Proving the ground-state spin of a seven-site cluster with 14 bonds as the repulsion varies

The seven sites have one orbital each, and the 14 bonds are 1–2, 3–4–5–6–7, 1–3, 1–4, 1–5, 1–6, 1–7, 3–6, 3–7, 4–7 and 5–7. The Hamiltonian is H = −t Σ hᵢⱼ + U Σ nᵢ↑nᵢ↓, where hᵢⱼ = Σσ (c†ᵢσ cⱼσ + h.c.) hops along a bond. Here t = 1, so energies are in units of t.

E(S) is the finite model's lowest energy with six electrons and total spin S. Which spin is lowest at each point of 6 ≤ U ≤ 24?

Lower bounds are rounded down, intervals where the spin is proved are rounded inwards, and those that contain a crossing outwards. Percentages come from the printed intervals.

The one-electron levels are −4.421, −0.452, 0 (twice), 1.184, 1.689 and 2, so six free electrons leave an open shell, with two in the two orbitals at 0. Values on a grid prove nothing in between, but each E is a minimum of functions linear in U, and so is concave. It therefore lies above the chord through any two lower bounds, between their points, and below the straight line ⟨H(U)⟩ of any one trial state, whose slope is that state's number of doubly occupied sites. The lower bounds below come from verified Cholesky factorizations (the numbers of multiplets are 490 for S = 0 and 588 for S = 1; 2.3 s in all), and the lines from the lowest state at each point, rounded upwards.

U | E(0) ≥ | line above E(0) | E(1) ≥ | line above E(1) | other spins ≥
6 | −5.7613 | −7.7066 + 0.3243U | −5.6998 | −7.5874 + 0.3147U | −5.2129
8 | −5.2179 | −7.0345 + 0.2271U | −5.1810 | −6.8907 + 0.2138U | −4.7412
9 | −5.0084 | −6.7473 + 0.1933U | −4.9846 | −6.6089 + 0.1805U | −4.5613
10 | −4.8292 | −6.4891 + 0.1661U | −4.8176 | −6.3623 + 0.1545U | −4.4092
11 | −4.6747 | −6.257 + 0.1439U | −4.6739 | −6.1445 + 0.1337U | −4.2795
12 | −4.5402 | −6.0481 + 0.1257U | −4.5489 | −5.9507 + 0.1169U | −4.1680
14 | −4.3182 | −5.6892 + 0.098U | −4.3423 | −5.6208 + 0.0914U | −3.9869
16 | −4.1432 | −5.3942 + 0.0782U | −4.1787 | −5.3507 + 0.0733U | −3.8467
20 | −3.8859 | −4.943 + 0.0529U | −3.9366 | −4.9359 + 0.05U | −3.6448
24 | −3.7134 | −4.5199 + 0.0337U | −3.7666 | −4.6339 + 0.0362U | −3.5071

The lines above E(1) from U = 20 and 24 meet at U ≈ 21.884, at a height of −3.8417. The nearest rival chord, under E(0), is at −3.8047 there and clears both ends too, so S = 1 on that whole interval. Between U = 8 and 6, the chord under E(1) minus the line −7.0345 + 0.2271U above E(0) goes from 0.0367 to −0.0279, which gives S = 0 from 8 down to 6.864. Between U = 12 and 11, the chord under E(0) minus the line −5.9507 + 0.1169U above E(1) goes from 0.0077 to −0.0099, which gives S = 1 from 12 down to 11.57. The points were chosen one at a time, each near the middle of a stretch that was still open, skipping any where the two lowest E(S) nearly tie numerically at both ends. Using every interval's chords and the lines from its two ends, they decide this much:

point added | proved | share of the range left open
6 and 24 | S = 0 on (6, 6.28); S = 1 on (23.34, 24) | 95%
16 | S = 0 on (6, 6.35); S = 1 on (15.61, 17.77) and (21.05, 24) | 70%
12 | S = 0 on (6, 6.46); S = 1 on (11.92, 12.43), (14.67, 17.77) and (21.05, 24) | 61%
8 | S = 0 on (6, 8.53); S = 1 on (11.86, 12.43), (14.67, 17.77) and (21.05, 24) | 49%
10 | S = 0 on (6, 8.8) and (9.33, 10.33); S = 1 on (11.73, 12.43), (14.67, 17.77) and (21.05, 24) | 41%
20 | S = 0 on (6, 8.8) and (9.33, 10.33); S = 1 on (11.73, 12.43) and (14.67, 24) | 23%
14 | S = 0 on (6, 8.8) and (9.33, 10.33); S = 1 on (11.73, 24) | 11%
11 | S = 0 on (6, 8.8) and (9.33, 11.01); S = 1 on (11.57, 24) | 6.1%
9 | S = 0 on (6, 11.01); S = 1 on (11.57, 24) | 3.1%

The singlet and the triplet cross somewhere in 11.01 ≤ U ≤ 11.57. At U = 11 their lines' slopes are 0.1439 and 0.1337, so raising U favours the triplet.